Lower bounds from smaller clusters, for a biexciton with hole masses 10 and 1 and electron mass 1.5 in a plane

Four point charges move in a continuous plane, with H = Σ pᵢ²/2mᵢ + Σᵢ<ⱼ qᵢqⱼ/rᵢⱼ and ħ = 1. Particles 1 to 4 have charges +1, −1, −1, +1 and masses 10, 1.5, 1.5, 1. E is the bottom of the spectrum, at zero total momentum, with identical particles symmetric in space. Labels such as 12 name groups of particles. Bound E by splitting H.

Bounds are rounded outwards (lower ones down, upper ones up), with each ν in the sums over pairs rounded down. Gaps, and percentages of them, come from the printed numbers.

If H is split into pieces, E is at least the sum of their ground energies. An attraction −g/r with kinetic energy νk²/2, where the momentum k is conjugate to the separation, has the ground energy −2g²/ν. An isolated pair has ν = 1/mᵢ + 1/mⱼ:
attracting pairs | g | ν | energy alone
12, 13 | 1 | 23/30 | −60/23
24, 34 | 1 | 5/3 | −1.2

Drop the repulsions (14, 23) and divide each particle's kinetic energy equally among its attractions. Rounded down, the pairs get ν₁₂ = ν₁₃ = 0.3833; ν₂₄ = ν₃₄ = 5/6, so E ≥ −2[2 × 1/0.3833 + 2 × 1/(5/6)] ≥ −15.236. Better, particle 1 gives 0.5 to 12 and 0.5 to 13; 2 gives 0.84 to 12 and 0.16 to 24; 3 gives 0.84 to 13 and 0.16 to 34; 4 gives 0.5 to 24 and 0.5 to 34. Then ν₁₂ = ν₁₃ = 0.61; ν₂₄ = ν₃₄ = 0.6066, and E ≥ −2[2 × 1/0.61 + 2 × 1/0.6066] ≥ −13.152.

At zero total momentum p₁ can be eliminated, and any combination Σcₙpₙ with cⱼ − cᵢ = 1 (and c₁ = 0) is conjugate to the separation of i and j. A semidefinite program picks
k₁₂ = p₂ + 0.118p₃ + 0.329p₄, ν₁₂ = 0.658
k₁₃ = 0.118p₂ + p₃ + 0.329p₄, ν₁₃ = 0.658
k₂₄ = −0.302p₂ + 0.095p₃ + 0.698p₄, ν₂₄ = 0.981
k₃₄ = 0.095p₂ − 0.302p₃ + 0.698p₄, ν₃₄ = 0.981
To three decimals, Σνk² is 0.765p₂² + 0.765p₃² + 1.098p₄² + 0.198p₂·p₃ + 0.201p₂·p₄ + 0.201p₃·p₄, and twice the kinetic energy is 0.767p₂² + 0.767p₃² + 1.1p₄² + 0.2p₂·p₃ + 0.2p₂·p₄ + 0.2p₃·p₄. Unrounded, the latter minus the former is positive semidefinite. So E ≥ −2[2 × 1/0.658 + 2 × 1/0.981] ≥ −10.157.

A triple can also keep part of a repulsion. Each takes a positive part of the kinetic form, which fixes its three ν (rounded here, with their shares of the isolated values; the rest of each is spent in triples that lack that pair). Its energy is at least inf (hφ)/φ for its Hamiltonian h and any φ > 0 (Barta). Here log φ is a polynomial of 255 terms in compactified distances, and Bernstein expansions verify the infimum. With optimized shares:
123: potential −0.67/r₁₂ − 0.67/r₁₃ + 0.81/r₂₃, with ν₁₂ = 0.4518 (59%), ν₁₃ = 0.4518 (59%), ν₂₃ = 0.4952 (37%). Its pair 12 alone would have −1.987, and the triple is above −2.0370.
124 (and likewise 134): potential −0.33/r₁₂ − 0.74/r₂₄ + 0.5/r₁₄, with ν₁₂ = 0.2951 (38%), ν₂₄ = 0.9509 (57%), ν₁₄ = 0.2563 (23%). Its pair 24 alone would have −1.152, and the triple is above −1.1727.
234: potential −0.26/r₂₄ − 0.26/r₃₄ + 0.19/r₂₃, with ν₂₄ = 0.4221 (25%), ν₃₄ = 0.4221 (25%), ν₂₃ = 0.0255 (1.9%). Its pair 24 alone would have −0.3203, and the triple is above −0.4906.
So E ≥ −2.0370 − 2 × 1.1727 − 0.4906 ≥ −4.873.

From above, 200 correlated Gaussians give E ≤ −4.200, in ball arithmetic. Relative to that energy:
pieces | E ≥ | gap | seconds
pairs, equal shares | −15.236 | 263% | –
pairs, tuned shares | −13.152 | 213% | –
pairs, mixed momenta | −10.157 | 142% | 0.03
triples | −4.873 | 16% | 120
Thus −4.873 ≤ E ≤ −4.200, from the row for triples. Triples close 89% of the gap that pairs leave.

The rest is uncertified. The triples' own trial energies add up to −4.798, so up to about 11% of their gap comes from bounding them, and the rest from the splitting. With the repulsions dropped, the best triples would give about −9.75. In the Gaussian state the repulsion is 1.53 (14) and 1.74 (23), or 55% of the pairs' gap of 5.957. Each triple's mean in that state exceeds its bound. The last column is the loss, relative to |E|, of the best splitting without that triple and its copies.
triple | mean | excess, over all copies | loss without it
123 | −1.8582 | 0.1788 | 25%
124 (×2) | −0.9927 | 0.3600 | 48%
234 | −0.3572 | 0.1334 | 6.0%

The relaxations' optimal ⟨1/r⟩, beside the Gaussian state's:
pairs | coupling | pairs' optimum | triples' optimum | Gaussians
12, 13 | −1 | 6.08 | 3.8 | 3.81
14 | +1 | dropped | 1.3 | 1.53
23 | +1 | dropped | 1.3 | 1.74
24, 34 | −1 | 4.08 | 2.3 | 2.03